Dicke model of 4 qubits with a diamagnetic term and a direct dipole coupling

N = 4 qubits with Pauli matrices X, Y, Z couple to an untruncated mode through q = a + a† and y = ΣXᵢ/√N. In units of a's quantum,
H = a†a + 0.125ΣZᵢ + 0.25q² + 0.5qy + 0.25y².
Enclose the ground energy E over all spin sectors, and ⟨q²⟩.

Bounds are rounded outwards (lower ones down, upper ones up), and product states' energies are rounded up. Gaps come from the printed numbers.

With |A|² = A†A, a†a = |a − a†|²/4 + q²/4 − 1/2, so the commuting coordinates x = (q, y) have the potential xᵀKx/4, with K = [2, 1; 1, 1]. The qubits' splitting is Δ = 0.25. If their total spin were an oscillator (Holstein–Primakoff), the squared frequencies would be the eigenvalues of diag(1, 0.25)(K + diag(0, 0.25)), so z² − 2.3125z + 0.375 = 0 and z ≈ 0.175, 2.14. The unrounded roots estimate E as (Σ√z − 1.25)/2 − 0.5 ≈ −0.1846. A product state with ⟨X⟩ = 0, and each mode in its best Gaussian state, gives E ≤ −0.0428. Ritz's method on 405 permutation-symmetric states about it gives E ≤ −0.1827, a gain of C ≈ 0.140.

From below, subtract |A|²/4 for one operator A on each mode and each qubit, as if the ground state were a Gaussian in x.
For a: A = (a − a†) + 1.39q + 0.56y. Its commutator leaves (1.39 − 1)/2 = 0.195.
For a qubit: A = −icY + 0.39(X − y/√4) + (0.25q + 0.91y)/√4. Its own X has the weight 0.39 + (0.91 − 0.39)/4 = 0.52, so c = 0.25/0.52 ≈ 0.48077 makes the commutator supply 0.125Z. In the sum over the group, Σ(X − y/√N)² = N − y² and its cross terms cancel, so the group costs 4(c² + 0.39²)/4 ≤ 0.3833.
Let W's rows be the linear forms in x that end each A. What is left of K is
K + diag(0, 0.39²) − WᵀW = [0.0054, −0.0059; −0.0059, 0.0104].
That is positive semidefinite, with the nonzero pivots 0.0054, 0.0040, so E ≥ 0.195 − 0.3833 = −0.1883.

With more digits, and with parts of W left out:
restriction | lower bound | gap/C | time
no x in the mode's A (adiabatic) | −0.848 | 4.8 | 10 ms
W diagonal | −0.501 | 2.3 | 10 ms
no q in the qubits' A | −0.200 | 0.12 | 10 ms
no y in the mode's A | −0.319 | 0.97 | 10 ms
no restriction | −0.1851 | 0.017 | 10 ms
The oscillator estimate lies inside the enclosure.

Re-optimized squares give H + 0.05q² ≥ −0.1462 and H − 0.05q² ≥ −0.2269. Subtracting E ≤ −0.1827 and dividing shows 0.73 ≤ ⟨q²⟩ ≤ 0.884 in the ground state, where a's vacuum has 1.

With one thing changed, and C taken afresh in each row:
change | product state's ⟨X⟩ | its energy | oscillator estimate | E | gap/C
mode–qubit couplings × 0.25 | 0 | −0.0428 | −0.1409 | [−0.1425, −0.1384] | 0.043
× 0.5 | 0 | −0.0428 | −0.1487 | [−0.1500, −0.1462] | 0.037
× 0.75 | 0 | −0.0428 | −0.1627 | [−0.1634, −0.1602] | 0.027
× 1.5 | 0.745 | −0.0845 | −0.2865 | [−0.2896, −0.2866] | 0.015
× 2 | 0.98 | −0.842 | unstable | [−0.897, −0.862] | 1.8
each N × 4 | 0 | −1.54289 | −1.68462 | [−1.68473, −1.68416] | 0.0040
each N × 20 | 0 | −9.54289 | −9.68462 | [−9.68465, −9.68453] | 8.5e-4